Landau levels with both Rashba and Dresselhaus coupling

An electron in the continuum plane has H = ½π² + (σ_xπ_y − σ_yπ_x) + 0.1(σ_xπ_x − σ_yπ_y) + ½σ_z, with π = p + ½(−y, x) for a field B = 1, Pauli matrices σ and ħ = m = e = 1. With n the Landau index, the parity (−1)ⁿσ_z is conserved. Enclose E, the lowest Landau level of parity −1.

Bounds, including intermediate ones, are rounded outwards (lower ones down, upper ones up). Relative gaps and percentages come from the printed numbers.

The state (n, σ_z) has energy (n + ½) + ½σ_z. The Rashba term joins (n, ↑) to (n + 1, ↓), with the squared element 2·1·1²(n + 1) = 2(n + 1). The Dresselhaus term joins (n, ↓) to (n + 1, ↑), with 0.02(n + 1). The sector is a chain with energies aᵢ and bonds bᵢ from i to i + 1:
i | n, spin | aᵢ | bᵢ²
0 | 0, ↓ | 0 | 0.02
1 | 1, ↑ | 2 | 4
2 | 2, ↓ | 2 | 0.06
3 | 3, ↑ | 4 | 8
4 | 4, ↓ | 4 | 0.1
5 | 5, ↑ | 6 | 12
6 | 6, ↓ | 6 | 0.14
7 | 7, ↑ | 8 | 16

Completing the square on the lowering operator leaves 0.5 + 0.5 − 2 = −1 for ↑ and 0.5 − 0.5 − 0.02 = −0.02 for ↓, so H ≥ −1.

Cutting the chain gives upper bounds. For lower bounds, Cauchy–Schwarz trades each bond b of the tail for shifts −w and −b²/w of its two sites. If the tail then stays above ε, there are at most as many levels below ε as negative pivots dᵢ = aᵢ − ε − bᵢ²/dᵢ₊₁.

Keep 3 sites, with w alternating between 0.029 and 2 from b₂ on. Site 3 becomes 4 − 2 − 0.06/0.029 ≥ −0.0690, and site 4 becomes 4 − 0.029 − 8/2 ≥ −0.0290. Every two sites these rise by 0.62 and 0. At ε = −0.1084:
  d₂ = 2.1084 − 0.029 ≈ 2.0794
  d₁ = 2.1084 − 4/2.0794 ≈ 0.18477
  d₀ = 0.1084 − 0.02/0.18477 ≈ 0.00016
With no negative pivots, E ≥ −0.1084. The plain cut at ε = −0.1012 has
  d₂ = 2.1012
  d₁ = 2.1012 − 4/2.1012 ≈ 0.1975259
  d₀ = 0.1012 − 0.02/0.1975259 ≈ −0.000053
With one negative pivot, E ≤ −0.1012.

Keep 6 sites, with w alternating between 2 and 0.023 from b₅ on. Site 6 becomes 6 − 0.023 − 12/2 ≥ −0.023000, and site 7 becomes 8 − 2 − 0.14/0.023 ≥ −0.086957. Every two sites these rise by 0 and 0.26. At ε = −0.108052:
  d₅ = 6.108052 − 2 ≈ 4.108
  d₄ = 4.108052 − 0.1/4.108 ≈ 4.08371
  d₃ = 4.108052 − 8/4.08371 ≈ 2.149049
  d₂ = 2.108052 − 0.06/2.149049 ≈ 2.08013267
  d₁ = 2.108052 − 4/2.08013267 ≈ 0.18509773
  d₀ = 0.108052 − 0.02/0.18509773 ≈ 0.00000097
With no negative pivots, E ≥ −0.108052. The plain cut at ε = −0.108039 has
  d₅ = 6.108039
  d₄ = 4.108039 − 0.1/6.108039 ≈ 4.09166713
  d₃ = 4.108039 − 8/4.09166713 ≈ 2.15284574
  d₂ = 2.108039 − 0.06/2.15284574 ≈ 2.080168912
  d₁ = 2.108039 − 4/2.080168912 ≈ 0.185118233
  d₀ = 0.108039 − 0.02/0.185118233 ≈ −0.000000061
With one negative pivot, E ≤ −0.108039.

In exact arithmetic, with gaps relative to the cyclotron energy 1:
sites | first w | lower | upper | relative gap | seconds
1 | 0.15 | −0.16 | 0.01 | 0.17 | 0.03
2 | 2 | −0.15 | 0.00 | 0.15 | 0.03
3 | 0.029 | −0.1084 | −0.1012 | 0.0072 | 0.03
4 | 2 | −0.1082 | −0.1047 | 0.0035 | 0.03
5 | 0.025 | −0.108053 | −0.108013 | 4.0e-5 | 0.03
6 | 2 | −0.108052 | −0.108039 | 1.3e-5 | 0.04
8 | 2 | −0.108051285 | −0.108051267 | 1.8e-8 | 0.03

The eigenstate's weights on sites 0 to 5 are about 0.4686, 0.2735, 0.2529, 0.0033, 0.0016 and 9.2e-6 (uncertified). They give ⟨σ_z⟩ ≈ −0.446. Second-order perturbation theory from site 0 gives 0 − 0.02/2 ≈ −0.0100, which is above the best upper bound by 9.8% of 1.

The first three levels of each parity:
parity | level | lower | upper
+1 | 1 | −0.42629 | −0.42628
+1 | 2 | 0.53745 | 0.53746
+1 | 3 | 1.82301 | 1.82302
−1 | 1 | −0.10806 | −0.10805
−1 | 2 | 0.09039 | 0.09040
−1 | 3 | 1.15799 | 1.15800
The ground level has parity +1, and the first gap lies between 0.31822 and 0.31824, against 1 without spin–orbit coupling.